Bounds on the magnetization curve of the spin-1/2 Heisenberg antiferromagnet on a modulated body-centred cubic lattice, J = (1, 2/3, 3/4)

Spins 1/2 sit on an infinite body-centred cubic lattice with a periodic pattern of couplings. Its 3D cell has two sites (A1, A2), and A1(1,0,0) is A1 shifted by (1,0,0) cells. Each cell's eight bonds form three symmetry classes:
class 1, J₁ = 1: A1–A1(1,0,0), A2–A2(0,1,0) (making chains)
class 2, J₂ = 2/3: A1–A2, A1–A2(0,0,−1), A1–A2(1,1,0), A1–A2(1,1,−1) (making sheets)
class 3, J₃ = 3/4: A1–A1(0,1,0), A2–A2(1,0,0) (making chains)
H = Σ J Sᵢ·Sⱼ − h Σ Sᶻᵢ counts each bond once, with ħ = 1. Bound the ground-state energy per site e at every h ≥ 0, and the field h* at which all spins become polarized.

Decimal bounds and ranges are rounded outwards (lower ends down, upper ends up). Gaps and the trial energy's size come from the rounded bounds.

Let c₁, c₂, c₃ be the mean of ⟨S·S⟩ over each class, and m that of ⟨Sᶻ⟩. Then e = c₁ + (4/3)c₂ + (3/4)c₃ − hm. A piece with total spin T has Tᶻ ≤ T, so any rising line under its levels, plotted against T, is an operator inequality in Tᶻ. Averaged over the piece's symmetry copies, it holds for these means in any state. S₁, S₂, … are a piece's spins as listed, and a sum of spins shares its letter with its quantum number.

The bond A1–A1(1,0,0) has levels −3/4, 1/4 at T = 0, 1, so c₁ ≥ max[−3/4, 2m − 3/4].
The bond A1–A2 likewise gives c₂ ≥ max[−3/4, 2m − 3/4].
The bond A1–A1(0,1,0) likewise gives c₃ ≥ max[−3/4, 2m − 3/4].
(a) On the eight-arm star {A1, A2, A1(1,0,0), A1(−1,0,0), A1(0,1,0), A1(0,−1,0), A2(0,0,−1), A2(1,1,0), A2(1,1,−1)}, K = S₂+…+S₉ and T = S₁+K give S₁·K = (1/2)T(T+1) − (1/2)K(K+1) − 3/8. Its lowest level for each T is −1, −3/2, −2, −5/2, 2 at T = 1/2, 3/2, 5/2, 7/2, 9/2, and Tᶻ averages to 9m. So
  2c₁ + 4c₂ + 2c₃ ≥ max[−5/2, (81/2)m − 73/4].
(b) On the complete bipartite graph of 2 + 3 sites {A1, A2(1,0,0), A2, A1(1,0,0), A2(1,1,0)}, K = S₁+S₂, L = S₃+S₄+S₅ and T = K+L give K·L = (1/2)T(T+1) − (1/2)L(L+1) − (1/2)K(K+1). Its lowest level for each T is −5/2, −1, 3/2 at T = 1/2, 3/2, 5/2, and Tᶻ averages to 5m. So
  2c₁ + 3c₂ + c₃ ≥ max[−5/2, (15/2)m − 13/4, (25/2)m − 19/4].

Minimizing e under these, with c₁ ≤ 1/4, c₂ ≤ 1/4, c₃ ≤ 1/4 and |m| ≤ 1/2, gives a broken line:
h | optimal c₁, c₂, c₃ | optimal m | e ≥
0 to 5/6 | −3/4, 1/8, −3/4 | 0 | −55/48
5/6 to 25/6 | −23/60, −29/120, −23/60 | 11/60 | −143/144 − (11/60)h
25/6 to 37/6 | −7/36, −7/36, −7/36 | 5/18 | −259/432 − (5/18)h
above 37/6 | 1/4, 1/4, 1/4 | 1/2 | 37/48 − (1/2)h
As e is concave in h, and its slope is at least −1/2, only the corners need proof, each by a positive combination of the inequalities:
  h = 0: e = (1/3)c₁ + (1/12)c₃ + (2/3)(c₁ + 2c₂ + c₃) ≥ −1/4 − 1/16 − 5/6 = −55/48
  h = 5/6: e = (1/3)(c₁ − 2m) + (1/12)(c₃ − 2m) + (2/3)(c₁ + 2c₂ + c₃) ≥ −1/4 − 1/16 − 5/6 = −55/48
  h = 25/6: e = (1/9)(c₁ − 2m) + (11/36)(c₃ − 2m) + (2/9)(4c₁ + 6c₂ + 2c₃ − 15m) ≥ −1/12 − 11/48 − 13/9 = −253/144
  h = 37/6: e = (c₁ − 2m) + (4/3)(c₂ − 2m) + (3/4)(c₃ − 2m) ≥ −3/4 − 1 − 9/16 = −37/16

Trial states give upper bounds. In the cone state the spins have azimuth 0° at A1, 180° at A2, advancing by 180°, 180° and 0° per cell along the axes, and one polar angle θ. So e ≤ −(37/48) sin²θ + (37/48) cos²θ − (1/2)h cos θ, which is least at cos θ = (6/37)h, up to 1.
State 1 has all spins up: c₁ = 1/4, c₂ = 1/4, c₃ = 1/4 and m = 1/2, so e ≤ 37/48 − (1/2)h.

The pieces are added one at a time below. Gaps are relative to 0.770, the size of the trial energy at h = 0. The last column is what the inequalities allow once e is at most the trial energy, before that is rounded.
h | e ≥ from bonds | with (a) | with (b) | e ≤ | gap | m over its saturated value
0 | −2.313 | −1.146 | −1.146 | −0.770 (cone) | 49% | ≤ 0.48
1 | −2.313 | −1.183 | −1.177 | −0.811 (cone) | 48% | ≤ 0.59
2 | −2.313 | −1.402 | −1.360 | −0.932 (cone) | 56% | ≤ 0.67
3 | −2.313 | −1.620 | −1.544 | −1.135 (cone) | 53% | ≤ 0.75
4 | −2.313 | −1.839 | −1.727 | −1.419 (cone) | 40% | 0.17 to 0.83
5 | −2.313 | −2.058 | −1.989 | −1.784 (cone) | 27% | 0.30 to 0.91
6 | −2.313 | −2.277 | −2.267 | −2.230 (cone) | 4.8% | 0.51 to 0.99

Above h = 37/6 the lower bound equals the polarized state's energy, so h* ≤ 37/6 < 6.167. The cone is lower than that state up to h = 37/6. So h* = 37/6 exactly.